A bulk donor with Rashba coupling, in a Zeeman field

In effective atomic units, H = ½p² + 1.5(σ_xp_y − σ_yp_x) − 0.05σ_z − 1/r, with Pauli matrices σ. Enclose E, the lowest level with J_z = L_z + σ_z/2 = 3/2 and odd parity in z, in the 3D continuum.

Bounds, including intermediate ones, are rounded outwards (lower ones down, upper ones up), and each ε up to which W ≥ 0 is proved is rounded down. Gaps and percentages come from the printed numbers.

Without the attraction, H₀ has the lowest band ½p² − √((1.5p_y)² + (1.5p_x)² + 0.05²). At its minimum the spin makes an angle with the field whose cosine is 1/45, and the energy is E₀ = −1.5²/2 − 0.05²/4.5 ≈ −1.12556.

Absorbing the coupling into a matrix gauge field costs at most (2.25 + 2.25)/2, so the diamagnetic inequality in z > 0 gives E ≥ −0.125 − 2.25 − 0.05 = −2.425. Giving 0.09p² to the attraction puts its lowest level in this sector, n = 3, at −(1/18)/0.18. Then the band of H₀ − 0.09p² starts at −1.5²/1.64 − 0.82·0.05²/4.5 ≥ −1.3725. Together, E ≥ −1.6812. From above, the trial function r² e^(−λr) with nℓ, m, spin = 3d, 1, ↑ has ⟨H⟩ = 0.5λ² − (1/3)λ − 0.05, and λ = 0.33 gives E ≤ −0.1055.

To prove E ≥ ε, show that H − ε has no negative eigenvalue. For a share t of the kinetic energy, write H − ε = [t(p² + λ²)/2 − 1/r] + W. The bracket is diagonal in the Sturmians, which are Coulomb functions with the common exponent λ and ⟨1/r⟩ = 1. Its entries are tλn − 1, with n = radial nodes + ℓ + 1, so only the first few are negative. If W ≥ 0, then W ≥ WP(PWP)⁻¹PW for any projector P (Aronszajn), and with P on a few Sturmians that leaves a finite matrix. For one function φ, with w = ⟨s, Wφ⟩ on each Sturmian s, the determinant changes sign, so that one negative eigenvalue is lifted, if ⟨φ, Wφ⟩ + Σw²/(tλn − 1) < 0. Sturmians left out of a table have w = 0.

Take t = 0.16, λ = 1.8 and ε = −1.6. Then the band of H₀ − 0.08p² starts at −1.5²/1.68 − 0.84·0.05²/4.5 ≥ −1.33976. That is at least ε + tλ²/2 = −1.3408, so W ≥ 0. For the single Sturmian φ with nℓ, m, spin = 3d, 1, ↑,
  Wφ = [4.536/r − 0.02 + 1.5(σ_xp_y − σ_yp_x) − 0.05σ_z]φ.
The table has each operator's element between s and φ at λ = 1. By scaling, w is their sum with the weights −0.02/1.8 ≈ −0.011111, 1.5 and −0.05/1.8 ≈ −0.027778, plus 4.536 for s = φ.
s (nℓ, m, spin) | overlap | σ_xp_y − σ_yp_x | σ_z | w | tλn − 1 | w²/(tλn − 1)
3d, 1, ↑ | 3 | 0 | 3 | 4.419 | −0.136 | −143.6
4d, 1, ↑ | −√6/2 | 0 | −√6/2 | 0.04763 | 0.152 | 0.015
4f, 2, ↓ | 0 | −√6 | 0 | −3.674 | 0.152 | 88.80
The last column and ⟨φ, Wφ⟩ = 4.419 add up to −50 < 0. That lifts the bracket's only negative entry, so E ≥ −1.6.

Now P takes all Sturmians with n ≤ N. The upper bound is Rayleigh–Ritz's in the same shells, with its own λ, and both are checked in interval arithmetic.
N | functions | λ | t | lower | upper | gap/binding | seconds, given λ
3 | 1 | 1.8 | 0.16 | −1.60 | −0.1 | 8.7 | 0.009
4 | 3 | 1.7 | 0.14 | −1.52 | −0.91 | 3.5 | 0.01
5 | 6 | 1.7 | 0.12 | −1.46 | −1.04 | 2.4 | 0.01
7 | 15 | 1.7 | 0.094 | −1.390 | −1.212 | 1.0 | 0.01
9 | 28 | 1.7 | 0.08 | −1.344 | −1.266 | 0.45 | 0.01
12 | 55 | 1.7 | 0.069 | −1.312 | −1.2911 | 0.12 | 0.01
16 | 105 | 1.7 | 0.065 | −1.2996 | −1.29720 | 0.014 | 0.02
22 | 210 | 1.7 | 0.065 | −1.298111 | −1.298047 | 3.7e-4 | 0.05
30 | 406 | 1.7 | 0.065 | −1.29807611 | −1.29807571 | 2.3e-6 | 0.2
37 | 630 | 1.7 | 0.065 | −1.2980759122 | −1.2980759084 | 2.2e-8 | 0.5
With E₀ = −1013/900, the binding energy obeys 0.1725203528 ≤ E₀ − E ≤ 0.1725203567, and relative gaps use its lower end. The earlier lower bounds fall short of the best upper one by 653% (diamagnetic inequality), 222% (shared kinetic energy) and 175% (one-function projection).

Perturbation theory from −1/18 adds −0.05 at first order, and −4.5 (ℓ = 3) at second order. Its total, −4.61, is below the best lower bound by 1920% of the binding energy.

Keeping only the lowest angular momenta, at N = 22 and the same λ, with t searched afresh:
max ℓ | its weight in ψ at N = 37 (uncertified) | lower | upper
2 | 0.1458 | −1.61 | −0.1
3 | 0.1913 | −1.52 | −0.96
4 | 0.1748 | −1.46 | −1.07
5 | 0.1568 | −1.42 | −1.19
6 | 0.1102 | −1.385 | −1.228

At N = 22 and λ = 1.7, a small t leaves more Sturmians with tλn < 1, and a large t makes W ≥ 0 fail sooner:
t | 1/(tλ) | W ≥ 0 is proved up to ε = | lower
0.007 | 84.0 | −1.1436 | none found
0.02 | 29.4 | −1.1775 | none found
0.04 | 14.7 | −1.2303 | −1.29830
0.065 | 9.05 | −1.2977 | −1.298111
0.13 | 4.52 | −1.4815 | −1.482

The best Ritz function's moments (uncertified), with the first trial's in brackets, are ⟨1/r⟩ ≈ 0.297 (0.110), ⟨r⟩ ≈ 4.04 (10.6), ⟨σ_xp_y − σ_yp_x⟩ ≈ −1.53 (0) and ⟨σ_z⟩ ≈ 0.0295 (1.00).

Other levels, bounded the same way:
sector | level | lower | upper | level − E ≥ | ≤
J_z = 1/2, even in z | 1 | −1.97294 | −1.97293 | −0.67487 | −0.67485
J_z = −1/2, even in z | 1 | −1.95871 | −1.95870 | −0.66064 | −0.66062
J_z = 3/2, even in z | 1 | −1.57473 | −1.57471 | −0.27666 | −0.27663

The sector's lowest level of H + gσ_z is concave in g, and its slope is the mean ⟨σ_z⟩. So the chords between lower bounds at ±g and E ≤ −1.2980759084 enclose that mean.
g | lower at g | lower at −g | mean ≥ | ≤
0.01 | −1.2978036098 | −1.2983929635 | 0.0272 | 0.0318
0.002 | −1.2980178719 | −1.2981357424 | 0.02901 | 0.02992
0.0002 | −1.2980700276 | −1.2980818146 | 0.02940 | 0.02954